Beyond T2 with three-electron density matrices: PS₂⁻ with S1–P–S2 at 150°, (10e, 8o)

The model geometry is C2v, with these bond lengths in Å: each P–S 1.99. Angle: S1–P–S2 116°. From there the angle S1–P–S2 is set to 150°. H is the Coulomb Hamiltonian of 10 electrons in the 8 natural orbitals of a ¹A₁ CASSCF/def2-SVP solution, with 19 inner orbitals (9 a₁, 1 a₂, 2 b₁, 7 b₂) kept full. This finite model is defined by its integrals in double precision, and its lower bounds say nothing about the continuum.

Orbitals (C2v labels; main atomic weights):
1 (a₁): σ*(P–S); P 3s 45%, S 3p 41%
2 (b₁): π(P–S); S 3p 58%, P 3p 42%
3 (a₁): mixed; P 3p 53%, S 3p 44%
4 (b₂): σ(P–S); S 3p 73%, P 3p 25%
5 (a₂): nonbonding π; S 3p 99%
6 (b₁): π*(P–S); P 3p 57%, S 3p 42%
7 (a₁): σ*(P–S); S 3p 48%, P 3p 31%
8 (b₂): σ*(P–S); P 3p 50%, S 3p 32%

The determinant Φ with occupations |22222000⟩ lies at −1135.4484 hartree. E is H's lowest singlet eigenvalue, in millihartree (mEh) from there, and −E will be called the correlation energy. How much of the gap that the two-electron conditions leave do the four three-electron conditions close, and which of them matter?

Energy bounds are rounded outwards (lower ones down, upper ones up). The gaps and percentages that follow come from the printed numbers, except the last sentence's shares, which are rounded to add up to 100%.

⟨H⟩ is linear in the one- and two-electron density matrices (the moments), so its minimum under conditions that every state obeys is a lower bound, here certified in interval arithmetic. The minimizing moments are called the optimum. With annihilators a, occupations n = a†a and their total N, ⟨B†B⟩ ≥ 0 for any linear combination B of monomials aa (D), a†a† (Q) or a†a (G). For aaa (T1) or a†aa (T2), the three-electron terms cancel in ⟨B†B + BB†⟩ ≥ 0. The moments are spin-invariant, and obey the sum rules ⟨X(N − 10)⟩ = ⟨XS_z⟩ = 0 for X = 1 or a†a.

Full CI (318 ¹A₁ functions) gives a state Ψ with the leading weights |22222000⟩ 0.917, |22211110⟩ 0.013, |22220200⟩ 0.011, |20222200⟩ 0.0079, |21122110⟩ 0.0072, |22112011⟩ 0.0053. Ψ proves E ≤ −75.3187 and is numerically exact, so a lower bound's gap to that is its own slack. With two-electron moments alone:
conditions | E ≥ | gap | gap over −E | seconds
DQG | −83.89 | 8.5713 | 11% | 0.1
DQG+T1 | −81.33 | 6.0113 | 8.0% | 0.4
DQG+T1+T2 | −75.897 | 0.5783 | 0.77% | 2.2

T1 and T2 each ask only that a sum of two squares be positive. With three-electron moments as further unknowns, each square can be held positive alone: ⟨B†B⟩ ≥ 0 for B of type aaa (D3) and a†a†a† (Q3), which add up to T1, and a†aa (E3) and a†a†a (F3), which add up to T2. The sum rules, now also with X = a†a†aa, tie the 120 electron triples to the 45 pairs. The unknowns grow from 319 to 4,361, and the new conditions are matrices of these sizes, by spatial symmetry.
operators | a₁ | a₂ | b₁ | b₂
D3, Q3, spin 1/2 | 43 | 41 | 42 | 42
D3, Q3, spin 3/2 | 11 | 17 | 14 | 14
E3, F3, spin 1/2 | 132 | 124 | 128 | 128
E3, F3, spin 3/2 | 54 | 58 | 56 | 56

Each line below adds some of them to DQG+T1+T2. An eigenvalue is the least value of a condition's mean square over B with coefficients of norm 1, and the last column has those below −10⁻⁵ of the conditions left out, at the optimum found. That optimum is uncertified. Its three-electron moments do not enter ⟨H⟩ and need not be unique, so one violated inequality can sometimes be mended at no cost, even where the whole condition cannot.
added | E ≥ | gap over −E | share of the DQG+T1+T2 gap closed | seconds | eigenvalues
D3 and Q3 | −75.897 | 0.77% | 0% | 71 | E3 −0.0049, F3 −0.0056
E3 | −75.746 | 0.57% | 26% | 63 | Q3 −0.0025, F3 −0.0036
F3 | −75.3862 | 0.090% | 88% | 62 | D3 −0.00006, Q3 −0.00005, E3 −0.00042
E3 and F3 | −75.3577 | 0.052% | 93% | 73 | Q3 −0.00005
all four | −75.3506 | 0.042% | 94% | 77 | –

With D3 and Q3, the optimum violates F3, for example on orbitals 1 [σ*(P–S)], 6 [π*(P–S)] and 7 [σ*(P–S)]. Take B₁ = a†₆↑a†₇↑a₁↓, B₂ = a†₁↑a†₇↑a₆↓ and B₃ = a†₁↑a†₆↑a₇↓.
rounded mean of | Ψ | optimum
B₁†B₁ = n₁↓(1−n₆↑)(1−n₇↑) = n₁↓ − n₁↓n₆↑ − n₁↓n₇↑ + n₁↓n₆↑n₇↑ | 0.9307 | 0.9291
B₂†B₂ = (1−n₁↑)n₆↓(1−n₇↑) | 0.0062 | 0.0061
B₃†B₃ = (1−n₁↑)(1−n₆↑)n₇↓ | 0.0014 | 0.0011
B₁†B₂ = −(1−n₇↑)a†₁↑a†₁↓a₆↓a₆↑ | 0.0686 | 0.0697
B₁†B₃ = (1−n₆↑)a†₁↑a†₁↓a₇↓a₇↑ | −0.0225 | −0.0228
B₂†B₃ = −(1−n₁↑)a†₆↑a†₆↓a₇↓a₇↑ | −0.0011 | 0.0003
For B = B₁ − 8B₂ + 9B₃, the last column gives ⟨B†B⟩ = 0.9291 + 64×0.0061 + 81×0.0011 − 16×0.0697 − 18×0.0228 − 144×0.0003 = −0.1602, against 0.0967 in Ψ. T2 lets this pass, because the optimum's ⟨BB†⟩ is about 4.4, which makes up for it. Imposing this 3×3 block alone gains next to nothing.

With E3, the optimum violates F3, for example on orbitals 1 [σ*(P–S)], 2 [π(P–S)] and 3 [mixed]. Take B₁ = a†₁↑a†₃↑a₂↓ and B₂ = a†₁↑a†₂↑a₃↓.
rounded mean of | Ψ | optimum
B₁†B₁ = (1−n₁↑)n₂↓(1−n₃↑) = n₂↓ − n₁↑n₂↓ − n₂↓n₃↑ + n₁↑n₂↓n₃↑ | 0.0002 | 0.0001
B₂†B₂ = (1−n₁↑)(1−n₂↑)n₃↓ | 0.0001 | −0.0001
B₁†B₂ = −(1−n₁↑)a†₂↑a†₂↓a₃↓a₃↑ | 0.0000 | 0.0008
The last column's −0.0001 for B₂ is already impossible, and the cross term makes it worse. For B = B₁ − B₂, ⟨B†B⟩ = 0.0001 − 0.0001 − 2×0.0008 = −0.0016, against 0.0003 in Ψ. T2 lets this pass, because the optimum's ⟨BB†⟩ is about 0.036, which makes up for it. Imposing this 2×2 block alone gains next to nothing.

The optima can be compared with Ψ. In this selection, n with no arrow counts both spins, and S is an orbital's spin.
rounded mean of | Ψ | all four | DQG+T1+T2 | DQG
n₁ | 1.979 | 1.979 | 1.979 | 1.975
n₂ | 1.967 | 1.967 | 1.966 | 1.957
n₃ | 1.966 | 1.966 | 1.964 | 1.956
n₄ | 1.962 | 1.962 | 1.961 | 1.960
n₅ | 1.954 | 1.954 | 1.953 | 1.945
n₆ | 0.092 | 0.092 | 0.094 | 0.112
n₇ | 0.056 | 0.056 | 0.057 | 0.063
n₈ | 0.025 | 0.025 | 0.026 | 0.032
a†₆↑a†₆↓a₅↓a₅↑ | −0.103 | −0.103 | −0.103 | −0.117
a†₆↑a†₆↓a₂↓a₂↑ | −0.088 | −0.088 | −0.089 | −0.108
a†₇↑a†₇↓a₃↓a₃↑ | −0.071 | −0.071 | −0.073 | −0.087
S₅·S₆ | −0.014 | −0.014 | −0.015 | −0.012
S₄·S₇ | −0.012 | −0.012 | −0.012 | −0.014

So −75.3506 ≤ E ≤ −75.3187. The three-electron conditions divide the gap by about 0.5783/0.0319 = 18, for 35 times the run time. What is left is the sum of the certificate's squares in Ψ. In the one found, before rounding, F3 holds 63%, E3 holds 28% and Q3 holds 9%.